Bosons with three-body repulsion on the triangular lattice at fixed chemical potential: moment bootstrap

Each site of the infinite triangular lattice holds any number of bosons, n = b†b. A site has 6 neighbours.
H = −Σ_⟨ij⟩ (b_i†b_j + h.c.) + 30 Σ n_i(n_i − 1) + 5 Σ n_i(n_i − 1)(n_i − 2) − 30 Σ n_i.
Bound e, the lowest energy per site over all particle numbers.

Bounds and proved ranges are rounded outwards (lower ends down, upper ends up). Gaps come from the rounded bounds.

For a first lower bound, dropping (b_i − b_j)†(b_i − b_j) ≥ 0 from every bond leaves 30n(n − 1) + 5n(n − 1)(n − 2) − 36n on each site. For n = 0, 1, 2, … this convex function starts 0, −36, −12, 102, so e ≥ −36.

Trial states give the upper bounds −30 from mean-field theory, which has n = 1; −30.088 from a product of clusters of 4 sites. A pair gas starts from n = 1 everywhere, with energy −30. Exciting a bond to the normalized first-order correction to its two sites costs Δ = 60, with matrix element τ = 2. Let ψ be the square root of a distribution that excites disjoint bonds with weight y² each, y = 0.033. As ψ ≥ 0 and no off-diagonal element of H is positive, other hops can be dropped, and a bond that is excited with probability w adds at most w(Δ − 2τ/y). The monomer–dimer recursion gives w ≥ 0.001076. With 3 bonds per site that adds at most −0.197, so e ≤ −30.197.

The bootstrap works with the moments of a large periodic lattice's ground state, which stays a ground state when averaged over the space group, complex conjugation and the global phase. Let 1 be a neighbour of site 0, and average over the choices. Then
e = −30⟨n⟩ + 30⟨b†²b²⟩ + 5⟨b†³b³⟩ − 6⟨b₀†b₁⟩.
Minimizing this under constraints that the ground state obeys gives a lower bound. For any operators O, the matrix ⟨O†O′⟩ is positive (positivity), and ⟨[H, O]⟩ = 0 (stationarity). As no O can lower the energy, the matrix G(O, O′) = ½⟨O†[H, O′] + O′†[H, O]⟩ is positive too (stability). For example,
G(b, b) = 30⟨n⟩ − 60⟨b†²b²⟩ − 15⟨b†³b³⟩ + 6⟨b₀†b₁⟩
G(b†, b†) = −30 + 90⟨n⟩ + 105⟨b†²b²⟩ + 15⟨b†³b³⟩ − 6⟨b₀†b₁⟩
G(n, n) = 6⟨b₀†b₁⟩
G(b², b²) = −150⟨b†³b³⟩ − 30⟨b†⁴b⁴⟩ + 12⟨b₀†²b₀b₁⟩
G(b†b², b†b²) = −30⟨b†²b²⟩ − 210⟨b†³b³⟩ − 135⟨b†⁴b⁴⟩ − 15⟨b†⁵b⁵⟩ + 12⟨b₀†²b₀b₁⟩ + 6⟨b₀†³b₀²b₁⟩
G(b†², b†²) = 900⟨n⟩ + 1260⟨b†²b²⟩ + 390⟨b†³b³⟩ + 30⟨b†⁴b⁴⟩ − 24⟨b₀†b₁⟩ − 12⟨b₀†²b₀b₁⟩
G(b, b†b²) = −30⟨b†²b²⟩ − 90⟨b†³b³⟩ − 15⟨b†⁴b⁴⟩ + 6⟨b₀†²b₀b₁⟩

The first rung is positivity for the operators 1, b₀², b₀³, and b, b† and n on site 0 and its 6 neighbours. Later rungs add stationarity and stability, which grow with the moments in use, and these groups of operators with their adjoints (not counting any that the first rung has):
hops (12 operators): b_i†b_j, n_j on bonds at site 0
far (24 operators): b within two steps
cubics (62 operators): b_i, n_i b_i, n_i b_j, b_i†b_j² on the hops' bonds
pairs (25 operators): b_i², b_i b_j there
quartics (37 operators): b_i†²b_i², b_i†²b_i b_j, n_i n_j there
integers: ⟨O†(n₀ − m)(n₀ − m − 1)O′⟩ is positive, for m = 0…3 and O of degree 2 or less
Each dual certificate is checked in interval arithmetic. Its residual is controlled by a priori bounds ⟨b†ᵏbᵏ⟩ ≤ 1.6, 0.97, 0.16, 0.058, … for k = 1, 2, …, which follow from G(bᵏ, bᵏ) ≥ 0.

Each row keeps the earlier constraints. Where there was a choice, the first column shows the gap that each candidate would leave, and the best was taken. Gaps to −30.197 are relative to the size of the best trial state's retained hopping energy, which is 0.391.
gap if added | added | moments | largest matrix | e ≥ | gap | seconds (other candidates excluded)
– | first rung | 9 | 8 | −36.301 | 1561% | 0.05
– | stationarity and stability | 17 | 8 | −36.301 | 1561% | 0.05
hops 225%, far 1561%, cubics 151%, pairs 1561%, quartics 940%, integers 1483% | cubics | 67 | 38 | −30.789 | 151% | 0.2
hops 41%, far 145%, pairs 151%, quartics 35%, integers 45% | quartics | 110 | 45 | −30.333 | 35% | 0.2
hops 21%, far 29%, pairs 33%, integers 29% | hops | 196 | 57 | −30.280 | 21% | 0.5
far 14%, pairs 21%, integers 20% | far | 220 | 57 | −30.253 | 14% | 0.6
pairs 14%, integers 12% | integers | 220 | 57 | −30.243 | 12% | 0.8
– | pairs | 245 | 57 | −30.242 | 12% | 0.9
The last rung has 9 stationarity equations. Its gap is 26% without cubics, 20% without far, 20% without stability, 19% without hops, 19% without quartics, 14% without integers and still 12% without stationarity or without pairs.

Some optimal moments of the first and last rungs follow. They are uncertified, and quantities at an optimum use their unrounded values. Extremizing a moment on the last rung, with the energy held below the best trial state's, proves a range for it. A dash marks a first-rung moment that isn't in e.
moment | first rung | last rung | proved range
⟨n⟩ | 1.1000 | 1.0001 | 0.9967 to 1.0057
⟨b†²b²⟩ | 0.110 | 0.011 | 0.005 to 0.024
⟨b₀†b₁⟩ | 1.100 | 0.097 | 0.062 to 0.136
⟨n₀n₁⟩ | – | 0.998 | 0.990 to 1.010
⟨b†³b³⟩ | 0.0000 | 0.0007 | −0.0001 to 0.0037
The bounds leave open whether the density is exactly 1. In all, −30.242 ≤ e ≤ −30.197.

With stationarity, stability, cubics, quartics and hops added, at other chemical potentials:
coefficient of Σ n | e ≥ | trial state's e | ⟨n⟩
0 | −1.97 | −1.70 | 0.35 to 0.74
−15 | −15.33 | −15.19 | 0.975 to 1.004
−45 | −46.22 | −45.19 | 0.99 to 1.45
−60 | −67.61 | −63.56 | 1.14 to 1.91